The best order of 6 unequal line charges on a ring

6 classical particles move on a circle of radius 1: 3 of kind A (charge q = 1), 2 of kind B (charge q = 2) and 1 of kind C (charge q = 4). A pair at chord distance r adds −qq′ ln r. Find the order in the ground state, and enclose its energy E₀.

Bounds, including the cost of other orders, are rounded outwards (lower ones down, upper ones up), and the closest rival's energy down and its slack up. Percentages come from the printed bounds.

Clusters first. Each pair is best off diametrically opposite, which gives AA 3 × (−0.6931), AB 6 × (−1.3863), AC 3 × (−2.7726), BB 1 × (−2.7726), BC 2 × (−5.5452). So E₀ ≥ −32.58. The sum of a triple's three such pair energies has the minimum (certified as below) AAA −1.648 (×1), AAB −2.807 (×6), AAC −5.306 (×3), ABB −4.499 (×3), ABC −8.163 (×6), BBC −11.229 (×1). Each pair lies in 4 triples, and dividing the total by 4 gives E₀ ≥ −27.03. The 15 clusters of 4, divided by 6, give −23.44. The 6 clusters of 5, divided by 4, give −20.84.

In a fixed cyclic order a pair's angle θ stays between 0 and 2π, and with r = 2 sin(θ/2) its energy has a second derivative of at least (1/4)qq′. Under shifts δ with Σqδ = 0, the pairs' Taylor terms ½ × (1/4)qq′(δ − δ′)² add up to (11/8)Σqδ², as Σq = 11. So trial angles with net torques G (per radian) bound their whole order by E ≥ E_trial − Σ (2/11)G²/q. Take ABABAC at 0, 52.4, 103.4, 154.5, 206.9, 283.4 degrees. For each later particle, a row gives the distance, the pair energy and the torque on that particle, each calculated from the angles.
A₁ | 0.883, 0.2488336, 2.0323 | 1.5696, −0.4507907, 0.3949 | 1.9507, −1.3363608, 0.2263 | 1.9451, −0.6653373, −0.1196 | 1.2396, −0.8590197, −2.5324
B₂ | 0.861, 0.29927, 2.0965 | 1.5554, −1.7669045, 1.6167 | 1.9507, −1.3363608, 0.2263 | 1.8052, −4.7252407, −1.9079
A₃ | 0.8626, 0.2956149, 2.0918 | 1.5706, −0.4514793, 0.3942 | 2, −2.7725887, 0
B₄ | 0.883, 0.2488336, 2.0323 | 1.8044, −4.721907, 1.9122
A₅ | 1.2382, −0.8545958, 2.537
particle | G | slack
A₁ | −0.0015 | 4.1×10⁻⁷
B₂ | 0.0007 | 4.5×10⁻⁸
A₃ | 0.0054 | 5.3×10⁻⁶
B₄ | −0.0097 | 8.6×10⁻⁶
A₅ | −0.0038 | 2.6×10⁻⁶
C₆ | 0.0089 | 3.6×10⁻⁶
The rows' pair energies sum to −3.0626749 − 7.529236 − 2.9284531 − 4.4730734 − 0.8545958. The minimum for ABABAC is therefore in [−18.848054, −18.848033].

trial for ABABAC | lower | upper | gap/(Σ_pairs qq′)
equal spacing | −19.6 | −18.1 | 3.2%
equilibrium rounded to 5° | −18.887 | −18.821 | 0.14%
equilibrium rounded to 1° | −18.8489 | −18.8475 | 0.0030%
equilibrium rounded to 0.1° | −18.848054 | −18.848033 | 4.5×10⁻⁵%
Here Σ_pairs qq′ = 47. Measured from the final upper bound, the cluster bounds leave 29%, 17%, 9.8% and 4.2%.

The closest rival, AABBAC, taken at 0, 38, 89, 155, 208, 284, has the torques −0.0069, −0.0022, −0.028, 0.0006, −0.0461, 0.0825, so it can't go below its energy less its slack, −18.84338 − 0.00078 = −18.84416. Certifying all 6 orders (up to rotation and reflection) at their equilibria, in interval arithmetic, took under 0.01 s.
rank | order | spacings, each to the nearest degree | E, at least
1 | ABABAC | 52, 51, 51, 52, 77, 77 | −18.848043
2 | AABBAC | 38, 51, 66, 53, 77, 76 | −18.84377
3 | AABABC | 38, 51, 51, 52, 93, 76 | −18.8192
4 | AABACB | 37, 50, 52, 77, 93, 51 | −18.8118
5 | AAABBC | 37, 36, 50, 67, 93, 76 | −18.8027
6 | AAABCB | 36, 36, 51, 93, 93, 51 | −18.7723
The first equilibrium's energy is at most −18.848042. So −18.848043 ≤ E₀ ≤ −18.848042, and the ground state is ABABAC. Any inequivalent order costs at least 0.0042 more, about 0.0089% of Σ_pairs qq′.